Casimir inequalities for a spin-½ Heisenberg strip with three sites, two triangles and two squares per cell

Each cell n ∈ ℤ has spins aₙ, bₙ and cₙ of length ½ (ħ = 1), and

H = Σₙ [aₙ·bₙ + aₙ·cₙ + cₙ·bₙ₊₁ + aₙ·aₙ₊₁ + bₙ·bₙ₊₁ + bₙ·aₙ₊₁].

Bound the ground-state energy per cell, e, in exact rationals by adding angular momenta.

Bounds and percentage ranges are rounded outwards (lower ends down, upper ends up). The gap and percentages come from the printed bounds.

Averaged over n, let x = ⟨aₙ·bₙ⟩, y = ⟨aₙ·cₙ + cₙ·bₙ₊₁⟩/2, z = ⟨aₙ·aₙ₊₁ + bₙ·bₙ₊₁⟩/2 and u = ⟨bₙ·aₙ₊₁⟩, so that e = x + 2y + 2z + u. A block here is two groups of spins, with one coupling inside each and one between them. The pairs in a group of total length A add up to [A(A + 1) − Σs(s + 1)]/2, and groups of lengths A ≥ B have a scalar product in [−B(A + 1), AB]. A block's lowest level, averaged over its images under the lattice's symmetries, is a linear inequality on the means, and a linear program combines these.

Single bonds give x ≥ −3/4, y ≥ −3/4, z ≥ −3/4 and u ≥ −3/4, so e ≥ −3/4 − 3/2 − 3/2 − 3/4 = −9/2 = −4.5.

Blocks of three spins:
- (a₁ + b₁ + a₂)² ≥ 3/4 (spin ½ or more) puts its three pairs' sum at or above (3/4 − 3×3/4)/2, so x + z + u ≥ −3/4 (the last optimum had −9/4).
- c₁·(a₁ + b₂) ≥ −½×(1 + 1), so y ≥ −1/2 (was −3/4).
- a₂·(a₁ + a₃) ≥ −½×(1 + 1), so z ≥ −1/2 (was −3/4).
Then e = (x + z + u) + 2y + z ≥ −3/4 − 1 − 1/2 = −9/4 = −2.25. An optimal point is x = −1/2, y = −1/2, z = −1/2, u = 1/4.

Blocks of four spins:
- a₂·(a₁ + c₂ + a₃) ≥ −½×(3/2 + 1), so y + 2z ≥ −5/4 (was −3/2).
Then e = (x + z + u) + (3/2)y + (1/2)(y + 2z) ≥ −3/4 − 3/4 − 5/8 = −17/8 = −2.125. An optimal point is x = −3/8, y = −1/2, z = −3/8, u = 0. Such blocks of five or six gain nothing in x, y, z and u alone.

Bring in the uncoupled p = ⟨bₙ·cₙ + cₙ·aₙ₊₁⟩/2, which must cancel in the end:
- With b₁ + c₁ + a₂ of length ½ or 3/2, (a₁ + b₂)·(b₁ + c₁ + a₂) + b₁·c₁ + b₁·a₂ + c₁·a₂ is at least −1 − 3/4 = −7/4 or −5/2 + 3/4 = −7/4, so 2x + 2y + 2z + u + 2p ≥ −7/4.
- a₂·(a₁ + b₁ + c₂ + a₃) ≥ −½×(2 + 1), so y + 2z + u ≥ −3/2.
- With b₁ + a₂ of length 0 or 1, −2 c₁·(b₁ + a₂) + b₁·a₂ is at least 0 − 3/4 = −3/4 or −1 + 1/4 = −3/4, so u − 4p ≥ −3/4.
Then e = (1/2)(2x + 2y + 2z + u + 2p) + (1/2)y + (1/4)(y + 2z) + (1/4)(y + 2z + u) + (1/4)(u − 4p) ≥ −7/8 − 1/4 − 5/16 − 3/8 − 3/16 = −2. An optimal point is x = 0, y = −1/2, z = −3/8, u = −1/4, p = 1/8.

Bring in the uncoupled q = ⟨aₙ·bₙ₊₁⟩, r = ⟨aₙ·cₙ₊₁ + cₙ·bₙ₊₂⟩/2 and t = ⟨aₙ·aₙ₊₂ + bₙ·bₙ₊₂⟩/2, which must cancel in the end:
- (a₁ + b₁ + c₁ + a₂ + b₂)² ≥ 3/4 (spin ½ or more) puts its ten pairs' sum at or above (3/4 − 5×3/4)/2, so 2x + 2y + 2z + u + 2p + q ≥ −3/2.
- With a₁ + a₂ + c₂ of length ½ or 3/2, −3 b₂·(a₁ + a₂ + c₂) + a₁·a₂ + a₁·c₂ + a₂·c₂ is at least −3/4 − 3/4 = −3/2 or −9/4 + 3/4 = −3/2, so −3x + y + z − 3p − 3q + r ≥ −3/2.
- With a₁ + c₂ + a₃ of length ½ or 3/2, 3 a₂·(a₁ + c₂ + a₃) + a₁·c₂ + a₁·a₃ + c₂·a₃ is at least −9/4 − 3/4 = −3 or −15/4 + 3/4 = −3, so 3y + 6z + p + r + t ≥ −3.
- (a₁ + c₁ + b₂)² ≥ 3/4 (spin ½ or more) puts its three pairs' sum at or above (3/4 − 3×3/4)/2, so 2y + q ≥ −3/4.
- With b₂ + a₃ of length 0 or 1, −2 a₁·(b₂ + a₃) + b₂·a₃ is at least 0 − 3/4 = −3/4 or −1 + 1/4 = −3/4, so u − 2q − 2t ≥ −3/4.
- With b₂ + c₂ of length 0 or 1, −2 a₁·(b₂ + c₂) + b₂·c₂ is at least 0 − 3/4 = −3/4 or −1 + 1/4 = −3/4, so p − 2q − 2r ≥ −3/4.
Then e = (1/5)(2x + 2y + 2z + u + 2p) + (9/20)(2x + 2y + 2z + u + 2p + q) + (1/10)(−3x + y + z − 3p − 3q + r) + (1/10)(3y + 6z + p + r + t) + (3/20)(2y + q) + (3/10)(u − 4p) + (1/20)(u − 2q − 2t) + (1/10)(p − 2q − 2r) ≥ −7/20 − 27/40 − 3/20 − 3/10 − 9/80 − 9/40 − 3/80 − 3/40 = −77/40 = −1.925. An optimal point is x = −17/200, y = −1/2, z = −61/200, u = −23/100, p = 13/100, q = 1/4, r = 19/100, t = 1/100.

All two-group blocks of up to six among seven consecutive spins (ordered a₁, b₁, c₁, a₂, …), with 12 unknowns, give e ≥ −1.8655 from 8 inequalities, a separate certificate that is not printed. The uncoupled p, q, r and t were picked with hindsight, by trying subsets of the means in this program's certificate.

From above, take products of blocks in which two groups at full length are coupled to their least total spin. The projection theorem gives the moments, and a bond between blocks has their product. Periods of 1, 2 and 3 cells were searched.
- Single spins, repeated every two cells: point a₁, b₂, c₂ up and b₁, c₁, a₂ down. Then x = −1/4, y = −1/4, z = −1/4 and u = 1/4, so e ≤ −1.
- Pairs, repeated every two cells: couple a₁ with b₁ to a singlet, so that ⟨a₁·b₁⟩ = −3/4; likewise c₁ with b₂; likewise a₂ with c₂. Then x = (−3/4 + 0)/2 = −3/8, y = (2×0 − 2×3/4)/4 = −3/8, z = 0 and u = 0, so e ≤ −9/8 = −1.125.
- Up to four spins, repeated every two cells: couple a₁ with c₁ to a singlet, so that ⟨a₁·c₁⟩ = −3/4; couple a₂ + b₃ (spin 1) with b₂ + c₂ (spin 1) to a singlet, so that, for example, ⟨a₂·b₂⟩ = −1/2. Then x = (0 − 1/2)/2 = −1/4, y = (−3/4 − 2×1/2 + 0)/4 = −7/16, z = (3×0 − 1/2)/4 = −1/8 and u = 0, so e ≤ −11/8 = −1.375.

Numerically, locally translation-invariant density matrices on 11 spins certify e ≥ −1.673 (2 s for the best cluster tried), and a matrix-product state of bond dimension 32 certifies e ≤ −1.653 (2 s). The gap between the rational bounds −1.8655 (from all two-group blocks) and −11/8 is 0.491, about 30% of |e| ≈ 1.653. By the numerical bounds, the rational lower bound's own error is 39 to 44% of that gap.

The matrix-product state has x = −0.271, y = −0.455, z = −0.273, u = 0.075, p = 0.182, q = 0.230, r = 0.155 and t = 0.090 (uncertified). Its excess over −77/40 is the sum of each inequality's slack times its multiplier:

inequality | slack | multiplier | product
2x + 2y + 2z + u + 2p ≥ −7/4 | 0.191 | 1/5 | 0.038
2x + 2y + 2z + u + 2p + q ≥ −3/2 | 0.171 | 9/20 | 0.077
−3x + y + z − 3p − 3q + r ≥ −3/2 | 0.504 | 1/10 | 0.050
3y + 6z + p + r + t ≥ −3 | 0.424 | 1/10 | 0.042
2y + q ≥ −3/4 | 0.070 | 3/20 | 0.011
u − 4p ≥ −3/4 | 0.097 | 3/10 | 0.029
u − 2q − 2t ≥ −3/4 | 0.185 | 1/20 | 0.009
p − 2q − 2r ≥ −3/4 | 0.162 | 1/10 | 0.016

These products, from the rounded means, add up to 0.272.

With coupling J on the u bonds, e = x + 2y + 2z + Ju. Keep to coupled pairs. Other blocks then matter too:
- a₂·(a₁ + b₂ + c₂ + a₃) ≥ −½×(2 + 1), so x + y + 2z ≥ −3/2.
- a₂·(b₁ + c₂) ≥ −½×(1 + 1), so y + u ≥ −1.
- a₂·(a₁ + b₁) ≥ −½×(1 + 1), so z + u ≥ −1.

J | optimal x, y, z, u | e ≥
0 to 1 | −1/4, −1/2, −3/8, −1/8 | −2 − (1/8)J
1 to 3/2 | −1/8, −1/2, −3/8, −1/4 | −15/8 − (1/4)J
3/2 to 3 | 0, −1/2, −1/4, −1/2 | −3/2 − (1/2)J
3 to 4 | 1/4, −1/4, −1/4, −3/4 | −3/4 − (3/4)J